Two equal rooms joined by one door

The hard box 0 < x < 12, 0 < y < 10 has a thin hard wall at x = 6, open for 1 < y < 9. Bound the lowest levels of the continuum −∇².

Bounds, including those on the lowest level's shift, are rounded outwards (lower ones down, upper ones up). Gaps and the shift come from the printed numbers.

Without the wall, the first levels are 61π²/3600 = 0.1672 and 17π²/450 = 0.37285. With the door shut, the first is 17π²/450 = 0.37285. At energy E, the mode sin qy with q = mπ/10 has κ = √(q² − E), and with unit value at the wall and zero at both ends, its slope drops there by D = 2κ coth 6κ.

Weinstein's method lowers the levels by relaxing ψ = 0 on the wall to the single condition ∫gψ dy = 0. Take g = 1 on (0, 0.75), 6 on (0.75, 1), 6 on (9, 9.25) and 1 on (9.25, 10), so that G = ∫g sin qy dy = [1 + 5 cos(3q/4) − 6 cos(q) + 6 cos(9q) − 5 cos(37q/4) − cos(10q)]/q. At E = 0.176:

m | κ | D | G | G²/D ≤
1 | 0.278036i | −0.05434 | 0.990 | −18.03
3 | 0.8440 | 1.688 | 2.706 | 4.34
5 | 1.5137 | 3.027 | 3.709 | 4.55
7 | 2.1587 | 4.317 | 3.760 | 3.28
9 | 2.796 | 5.592 | 2.896 | 1.50
11 | 3.430 | 6.860 | 1.414 | 0.30
13 | 4.0625 | 8.125 | −0.224 | 0.01
15 | 4.6937 | 9.387 | −1.536 | 0.26
17 | 5.324 | 10.65 | −2.162 | 0.44
19 | 5.954 | 11.91 | −1.968 | 0.33

The modes that the table skips have G = 0. The later terms add at most 1.62, for a total of at most −1.4. A negative total means that the constraint removes the one level below E, so λ₁ ≥ 0.176. From above, let ψ solve −∇²ψ = Eψ in each room. Across the door it is piecewise linear, with 0 at the ends and 1 at 1.5, 3 at 5 and 1 at 8.5. Its transform is F = [−2 sin(q) + 10/7 sin(3q/2) + 8/7 sin(5q) + 10/7 sin(17q/2) − 2 sin(9q)]/q². At E = 0.182:

m | κ | D | F | F²D ≤
1 | 0.288624i | −0.09372 | 12.198 | −13.94
3 | 0.8404 | 1.681 | −1.753 | 5.17
5 | 1.512 | 3.024 | −0.339 | 0.35
7 | 2.1573 | 4.315 | −0.998 | 4.30
9 | 2.795 | 5.590 | −0.330 | 0.61
11 | 3.4293 | 6.859 | −0.205 | 0.29
13 | 4.0617 | 8.123 | 0.236 | 0.46
15 | 4.693 | 9.386 | 0.220 | 0.46
17 | 5.324 | 10.65 | 0.252 | 0.68
19 | 5.954 | 11.91 | 0.039 | 0.02

The modes that the table skips have F = 0. The later terms add at most 0.64, for a total of at most −0.96. This has the sign of ∫|∇ψ|² − Eψ², so λ₁ ≤ 0.182. With several functions of each kind the sums become matrices, whose negative eigenvalues count the levels. The first row below starts afresh, with a constant g on each piece of wall and a single hat function in each door, and later rows subdivide these, most finely near the wall's tips. Levels that the first row already fixes to within 0.05% are left out.

functions g, ψ | λ₁ | λ₃ | λ₅ | λ₁'s gap/shift | time
2, 1 | 0.174 to 0.192 | 0.490 to 0.669 | 0.7214 to 0.7297 | 9.2% | 0.1 s
6, 5 | 0.1767 to 0.1806 | 0.497 to 0.549 | 0.7229 to 0.7261 | 2.0% | 0.1 s
12, 11 | 0.17725 to 0.17791 | 0.4992 to 0.5042 | 0.7232 to 0.7240 | 0.34% | 0.2 s
26, 23 | 0.177394 to 0.177466 | 0.4997 to 0.5005 | 0.7233 to 0.7235 | 0.037% | 0.3 s

The shift of λ₁ from the shut room is 0.1953 to 0.1955, and the table divides by the first. This shift is also the splitting from the lowest odd state, since that ignores the door.